The lowest energy per electron in the attractive Hubbard model on a chain with triangles and five sites per cell

Spin-½ electrons move on an infinite one-dimensional lattice with sites A, B, C, D and E in each cell. Each cell's bonds, with the far end's cell offset in brackets, are of four types:
  α: A–D, D–E
  β: B–C, C–B(1)
  γ: B–D
  δ: C–C(1)
Coordination numbers are 1 for A and E, 3 for B and D, and 4 for C.

  H = −Σ_bonds t T_ij + Σ_sites U d_i,

with T_ij = Σ_σ (c†_iσ c_jσ + h.c.), n_i = n_i↑ + n_i↓ and d_i = n_i↑ n_i↓. Here t = 1 and U = −2. What is the least x = x_c for which H + xN ≥ 0 at every electron number N? Then −x_c is the infimum of the energy per electron.

Bounds are rounded outwards (lower ones down, upper ones up), and Lanczos's values of Δ up. Percentages come from the printed bounds.

A lower bound on x_c. A pair of energy Δ shows that x_c ≥ −Δ/2. At wave number k the one-electron levels solve ε⁵ + (2 cos k)ε⁴ − (5 + 2 cos k)ε³ − (6 cos k)ε² + (4 + 4 cos k)ε = 0. Apply c†_B↑ c†_B↓ + 2 c†_C↑ c†_C↓, summed over the cells R with phase exp(ikR) at k = 0, to the empty lattice. Lanczos's recursion from this state has the diagonal elements −2, −66/35, ≈−1.5472, ≈−1.1110, ≈−1.3633 and squared couplings 14, 8524/1225, ≈7.2769, ≈7.5580. Numbers marked ≈ are rounded from exact fractions, which the later steps use. Two vectors give Δ = −68/35 − √(4/1225 + 14) ≤ −5.6849, and further ones −6.4505, −6.6871 and −6.7823.
A larger basis has every configuration, up to translation, that H reaches in a few steps from a pair within one site. With 135 of them, the lowest Δ is about −6.833 at k = 0, −6.720 at π/6, −6.396 at π/3, −5.915 at π/2, −5.413 at 2π/3, −5.164 at 5π/6 and −5.117 at π. At k = 0 the proved bounds are:
steps | configurations | x_c is at least
1 | 17 | 2.8559
2 | 35 | 3.2384
3 | 59 | 3.3547
4 | 93 | 3.3984
6 | 185 | 3.4247
9 | 335 | 3.4314
12 | 485 | 3.4323
One electron at k = 0 has energy at most −3.3429, so x_c ≥ 3.3429, which is no better.

An upper bound. Spread the terms of one cell of H + xN over equivalent places in a cluster operator h, or in several (I, II, …). The whole is then a positive sum of symmetric copies of these, so if the empty state is lowest in each, it is an exact ground state. The table has the least x for which this was proved, with each type of term's total shared equally and with the shares optimized. In equal sharing, each of several clusters counts once for every symmetric copy that it has per cell. The equivalent sites are A ~ E. Sites are named by position, so B1 is site B of cell 1.
row | sites | bonds | equal weights | optimized | excess over 3.4323 | seconds
(a) | B0 D0; A0 D0; B0 C0; C0 C1 | 1γ; 1α; 1β; 1δ | 4.532 | 3.812 | 11% | 0.1
(b) | C0 B1 C1; A0 B0 D0 | 2β 1δ; 1α 1γ | 4.978 | 3.717 | 8.3% | <0.1
(c) | C0 B1 C1 D1; A0 B0 D0 E0 | 2β 1γ 1δ; 2α 1γ | 4.444 | 3.711 | 8.1% | 0.2
(d) | C0 A1 B1 C1 D1 | 1α 2β 1γ 1δ | 3.710 | 3.710 | 8.1% | <0.1
(e) | C0 A1 B1 C1 D1 E1 | 2α 2β 1γ 1δ | 3.710 | 3.710 | 8.1% | 0.2
(f) | C0 A1 B1 C1 D1 B2 C2 | 1α 4β 1γ 2δ | 3.808 | 3.591 | 4.6% | 1
(g) | B0 C0 A1 B1 C1 D1 E1 | 2α 3β 1γ 1δ | 3.844 | 3.665 | 6.8% | 0.8

Row (a), with sites numbered from 1 as listed, has bonds γ 12 in I, α 12 in II, β 12 in III and δ 12 in IV. At x = 3.82, take
  h on I = −T_12 + 0.026 d_1 − 2.026 d_2 + 0.307 n_1 + 3.29 n_2.
  h on II = −2 T_12 − 4 d_1 + 0.026 d_2 + 7.64 n_1 + 0.53 n_2.
  h on III = −2 T_12 − 2.026 d_1 + 0.347 d_2 + 3.513 n_1 + 1.145 n_2.
  h on IV = −T_12 − 2.347(d_1 + d_2)/2 + 2.675(n_1 + n_2)/2.
With 1, 2, … electrons the lowest levels are all positive: about 0.003, 0.005, 3.29, 5.19 on I; 0.006, 0.01, 7.74, 12.37 on II; 0.005, 0.01, 4.15, 7.64 on III; 0.34, 0.004, 1.84, 3.00 on IV. So x_c ≤ 3.82. The table's 3.812 has a separate certificate, not shown, with less rounded coefficients.

Row (b) has bonds β 12 23, δ 13 in I and α 13, γ 23 in II. At x = 3.72, take
  h on I = −2(T_12 + T_23)/2 − T_13 − 2.03 d_2 − 2(d_1 + d_3)/2 + 3.403 n_2 + 3.72(n_1 + n_3)/2.
  h on II = −2 T_13 − T_23 − 4 d_1 + 0.03 d_2 − 2 d_3 + 7.44 n_1 + 0.317 n_2 + 3.72 n_3.
The levels are all positive: about 0.23, 0.003, 2.46, 4.40, 8.00, 10.22 on I; 0.003, 0.005, 2.89, 4.71, 12.16, 16.98 on II. So x_c ≤ 3.72. The table's 3.717 has a separate certificate.

Row (f) is best, and equal weights reach only 3.71. Result: 3.4323 ≤ x_c ≤ 3.591. So no larger complex can lie more than 0.1587 per electron below the best of the trial states. The upper bound comes from row (f), by a separate certificate that is not shown.